Levels of a sum of two powers, bounded by its classical partition function

In the continuum in three dimensions, H = −∇² + V(r) (ħ = 1, mass ½), with V(r) = r⁴ + 4√r. Bound the lowest level E for ℓ = 0, 1, 2, 4, 5, 9 and 10, from integrals of the Boltzmann factor e^(−tV). Errors, in brackets, are relative to the kinetic energy.

Bounds are rounded outwards (lower ones down, upper ones up). Errors come from the printed numbers, unless stated otherwise.

Dividing out r^ℓ makes each of these levels a ground state in D = 3 + 2ℓ dimensions. There the classical partition function is Z = cJ/t^(D/2), with J = ∫r^(D−1) e^(−tV) dr and c = 2^(1−D)/Γ(D/2). Golden–Thompson gives e^(−tE) ≤ Z for every t (Symanzik's bound). One can instead bound the kinetic energy by the density's entropy (log-Sobolev), and then use Gibbs' variational principle. That raises the bound to E ≥ (D ln(e/2) − ln Z)/t, which is exact for an oscillator. For comparison, Hardy's inequality gives E ≥ min[V + 0.25(D − 2)²/r²]. From above, ψ = e^(−tV/2) has the energy ⟨V⟩ + 0.25t²⟨V′²⟩, where V′ = 2/√r + 4r³. Integrals are enclosed in interval arithmetic, and errors are measured from the middle of a validated node count's interval.

For ℓ = 0, D = 3, c = 1/(2√π) and 7.4079 < E < 7.4080, with a kinetic energy near 2.87.
- Hardy's inequality gives the minimum of V + 0.25/r², at r ≈ 0.53, so E ≥ 3.88 (123%).
- Symanzik, at t = 0.75: J ≈ 0.02737 and ln Z ≈ −4.432, so E ≥ 5.90 (53%).
- Log-Sobolev, at t = 0.53: J ≈ 0.068819, so tE is at least about 0.9206 + 2.9895, and E ≥ 7.377 (1.1%). Numerically, Gibbs' step causes 72% of the unrounded error.
- The trial state, at t = 0.52: ⟨V⟩ ≈ 4.580 and ⟨V′²⟩ ≈ 43.968, so E ≤ 7.56 (5.3%).

The log-Sobolev bound in the other sectors:
ℓ | c | t | J | ln Z | lower
1 | 1/(12√π) | 0.5 | 0.066055 | −4.0417 | 11.151 (1.3%)
2 | 1/(120√π) | 0.47 | 0.1037 | −4.984 | 15.17 (1.4%)
4 | 1/(30240√π) | 0.42 | 0.5531 | −6.710 | 24.01 (1.2%)
5 | 1/(665280√π) | 0.4 | 1.642 | −7.529 | 28.79 (1.1%)
9 | 1/(670442572800√π) | 0.35 | 314.1 | −11.031 | 49.92 (0.81%)
10 | 1/(28158588057600√π) | 0.34 | 1438 | −11.864 | 55.65 (0.73%)

The other two lower bounds, the trial state's upper bound, and the true level with its uncertified kinetic energy:
ℓ | Hardy | Symanzik | trial state | E between | ⟨T⟩
1 | 7.20 (79%) | 8.57 (52%) | 11.44 (4.3%) | 11.2199 and 11.2200 | 5.11
2 | 10.76 (59%) | 11.34 (52%) | 15.60 (4.2%) | 15.277 and 15.278 | 7.62
4 | 18.8 (40%) | 17.3 (52%) | 24.64 (3.5%) | 24.168 and 24.169 | 13.3
5 | 23.3 (35%) | 20.5 (52%) | 29.50 (3.2%) | 28.969 and 28.970 | 16.4
9 | 43.5 (22%) | 34.7 (51%) | 50.87 (2.3%) | 50.163 and 50.164 | 30.2
10 | 49.0 (20%) | 38.5 (51%) | 56.64 (2.2%) | 55.898 and 55.899 | 34.0

Hardy beats Symanzik for ℓ = 4, 5, 9 and 10, but never beats log-Sobolev here.